A screened interlayer exciton

For layers 0.5 apart with screening length r₀ = 10, the attraction is modelled as v = ∫₀^∞ e^(−t) dt/√(r² + 0.25 + 100t²). In excitonic units the relative motion in the continuum plane has H = −½∇² + V, with V = −v. Enclose E, the second level with angular momentum m = 0.

Bounds are rounded outwards (lower ones down, upper ones up), and coefficients so as to lower each tangent and raise the parabola. Gaps and percentages come from the printed numbers.

Near 0, v ≈ 0.3159, and far out v ≈ 1/r − (801/8)/r³. Since V ≥ −1/r, the Coulomb level with one node, n = 3/2, gives E ≥ −1²/(2·1.5²) = −2/9. V is convex in 1/r, so it lies above its tangent at r = 5.8, −0.0422 − 0.3828/r. Hence E ≥ −0.0422 − 0.3828²/(2·1.5²) ≥ −0.0748. V is concave in r², so it lies below the parabola −0.0814 + 0.000116r² that touches at r = 14. Its frequency is ω = √0.000232, so E ≤ −0.0814 + 3ω ≤ −0.0357.

Some values, each from the unrounded v:
r | r·v | V | tangent | parabola
0.3 | 0.0904 | −0.301 | −1.32 | −0.0814
1 | 0.241 | −0.241 | −0.425 | −0.0813
3 | 0.466 | −0.155 | −0.170 | −0.0804
6 | 0.635 | −0.106 | −0.106 | −0.0772
9 | 0.731 | −0.0812 | −0.0847 | −0.0720
10 | 0.754 | −0.0754 | −0.0805 | −0.0698
20 | 0.881 | −0.0440 | −0.0613 | −0.0350
30 | 0.930 | −0.0310 | −0.0550 | 0.0230
60 | 0.977 | −0.0163 | −0.0486 | 0.336

Temple's E ≥ ⟨H⟩ − variance/(ρ − ⟨H⟩) needs a floor ρ under all but two levels of m = 0. The tangent at r = 11, with n = 5/2, gives −0.01899 − 0.5655²/(2·2.5²) ≥ −0.04458. Counting nodes in a staircase below V gives ρ = −0.0314.

Lehmann's and Ritz's bounds from (1 + αr)exp(−αr), with a geometric sequence of α chosen afresh in each row. The moments (uncertified) are Ritz's, and the variance is that of the mixture with the highest Temple bound. Gaps are relative to the binding at the best upper bound.
functions | first α | ratio | ⟨r⟩ | ⟨v⟩ | variance | lower | upper | gap/binding | seconds, given the α
2 | 0.24 | 1.3 | 12.2 | 0.0767 | 7.4e-6 | −0.05415 | −0.05381 | 0.0063 | 0.05
3 | 0.28 | 1.2 | 11.5 | 0.0795 | 3.9e-7 | −0.054011 | −0.053993 | 3.3e-4 | 0.02
4 | 0.3 | 1.2 | 11.4 | 0.0799 | 3.7e-7 | −0.054010 | −0.053997 | 2.4e-4 | 0.03
6 | 0.3 | 1.2 | 11.5 | 0.0798 | 2.0e-7 | −0.0540059 | −0.0539991 | 1.3e-4 | 0.03
9 | 0.2 | 1.3 | 11.5 | 0.0798 | 1.2e-8 | −0.05399969 | −0.05399917 | 9.6e-6 | 0.04
13 | 0.3 | 1.2 | 11.5 | 0.0798 | 5.5e-11 | −0.0539992154 | −0.0539992130 | 4.4e-8 | 0.07

So −0.0539992154 ≤ E ≤ −0.0539992130. Half of the variance comes from r < 9.0 with two functions, and from r < 0.18 with 13. Relative to the binding energy, the earlier lower bounds fall short of the best upper one by 312% (Coulomb) and 39% (tangent).

Some low levels:
m, level | tangent | parabola | lower | upper
0, 1 | −0.1572 | −0.103 | −0.127824 | −0.127823
1, 1 | −0.0748 | −0.0567 | −0.068263 | −0.068262
0, 2 | −0.0748 | −0.0357 | −0.054000 | −0.053999
2, 1 | −0.04458 | −0.0357 | −0.042172 | −0.042171
1, 2 | −0.04458 | −0.024 | −0.036888 | −0.036887
0, 3 | −0.04458 | −0.01711 | −0.030898 | −0.030894
So 2p lies at least 0.0142 below 2s, with which 1/r makes it degenerate. The first two s levels' upper bounds give binding energies in the ratio 2.4, against 9 for 1/r.